Is there a gap in a qubit chain with the moves 0001 ↔ 0101 ↔ 0111, 0010 ↔ 1100 and 0011 ↔ 0110?

Each site of an infinite chain has the states |0⟩, |1⟩, and H = Σhᵢ, where hᵢ acts on 4 consecutive sites as P₁ + P₂ + P₃ + (1/2)P₄, with orthogonal projectors on
P₁: |0001⟩ − |0101⟩ + |0111⟩
P₂: |0010⟩ − 3|1100⟩
P₃: 2|0011⟩ − |0110⟩
P₄: |1010⟩
Bound Δ, the infimum of the positive spectrum over all finite defects and domain walls between zero-energy states.

All bounds are rounded outwards (lower ones down, upper ones up). The percentage width comes from the printed bounds, as does the percentage after “at least”, which is rounded down.

Up to period 3, the repeating patterns on which no term acts are 0 and 1.

Upper bounds. H maps a finite defect in such patterns only to other shapes and positions of it, and any positive level among these is at least Δ (z is the Bloch phase per step, tried at ±1). A search of hundreds of defects for low levels gave these examples:
- …111 01 000… cannot move. On it H = 1/2.
- …111 0 111… reaches more than 1000 shapes. Keeping 3, 10, 40, 200, 1000 of them, always adding the narrowest neighbour (widths up to 3, 5, 7, 11, 13), and minimizing ⟨H²⟩/⟨H⟩, which ignores zero modes, gives Δ ≤ 0.305, 0.196, 0.184, 0.182, 0.181, the last at z = 1.

On 5 sites, h₁+h₂ splits the strings on which it acts into connected classes. Those with the lowest nonzero levels are:
00010 00011 00110 01010 01011 01100 01110 01111: [[13,0,0,−10,0,−9,10,0], [0,34,−12,0,−10,0,0,10], [0,−12,30,0,0,−12,0,0], [−10,0,0,25,0,0,−10,0], [0,−10,0,0,10,0,0,−10], [−9,0,−12,0,0,33,0,0], [10,0,0,−10,0,0,10,0], [0,10,0,0,−10,0,0,10]]/30, characteristic polynomial x²(4500x⁶ − 24750x⁵ + 52620x⁴ − 54420x³ + 28275x² − 6880x + 619), eigenvalues 0 (×2), 0.239, 0.302, 0.683, 1.17, …
10001 10101 10111: [[2,−2,2], [−2,5,−2], [2,−2,2]]/6, characteristic polynomial x(6x² − 9x + 2), eigenvalues 0, (9 − √33)/12, (9 + √33)/12

On 7 sites, h₁+h₂+h₃+h₄ has these classes:
the 26 strings connected to 0000001: eigenvalues 0, 0.000403, 0.0339, 0.0782, 0.111, …
the 50 strings connected to 0000010: eigenvalues 0.000764, 0.00562, 0.0291, 0.0331, …
0010000 1100000 (and 1 more with this spectrum): [[1,−3], [−3,9]]/10, eigenvalues 0, 1
the 10 strings connected to 1000001: eigenvalues 0, 0.119, 0.255, 0.361, 0.638, …
the 22 strings connected to 1000010: eigenvalues 0, 0.0793, 0.121, 0.151, 0.176, …
1001001 1110001 1110101 1110111: [[3,−9,0,0], [−9,37,−10,10], [0,−10,25,−10], [0,10,−10,10]]/30, characteristic polynomial x(60x³ − 150x² + 92x − 11), eigenvalues 0, 0.157, 0.716, 1.63
1010000 (and 4 more with this spectrum): 1/2

Lower bounds. Let εₘ be the least nonzero level of m consecutive terms with open ends. Terms more than 3 apart commute, so their products are ≥ 0, and ‖h‖ ≤ 1. Squaring the block and adding its translates, as Knabe did, then gives Δ ≥ (mεₘ − 3²)/(m − 3), which no length below makes positive. More flexibly, a semidefinite program makes Σᵢⱼhᵢhⱼ/(m − |i − j|) − γΣhᵢ/m + Y⊗1 − 1⊗Y ≥ 0 on the block, where Y acts on the excited states of m − 1 terms, within each class of strings that they connect. Over all translates Y cancels and only distant products are missing, so H² ≥ γH and Δ ≥ γ.
m | largest matrix | εₘ ≥ | in the class of | unknowns in Y | γ | seconds
4 | 50 | 0.000403 | 0000001 | 292 | fails (≈ −0.68) | 0.09
5 | 106 | 0.000782 | 00000010 | 1889 | fails (≈ −0.27) | 2
6 | 220 | 0.000782 | 000000010 | 8958 | 0.0921 | 69

What mattered at m = 6. Each version of that inequality is limited by a worst block state (uncertified), whose products at distance 0, 1, … add up to about the best γ, in units of its energy. With Y = 0 it has ≈0, 43, 2, 8, 46, 1% of its energy on successive terms, whereas Y forces equal shares.
version | % of its energy in the leading parts of h | products by distance | γ
Y = 0 | P₂: 49, P₃: 43, P₄: 5, P₁: 3 | 0.973, 0.046, −0.325, −1.499, 0.003, ≈0 | none
no products beyond distance 3 | P₂: 30, P₁: 30, P₃: 25, P₄: 15 | 0.924, −0.158, −0.556, −0.309 | none
full | P₂: 36, P₃: 35, P₁: 17, P₄: 12 | 0.9404, −0.1389, −0.3802, −0.4252, 0.0401, 0.0559 | 0.0921

So 0.0921 ≤ Δ ≤ 0.181, a width of 49% of the upper bound. The level ε₆ ≤ 0.000783, with 44, 22, 32, 2, <1, ≈0% of its energy on successive terms, lies at least 99% below Δ: the ends put it inside the bulk gap.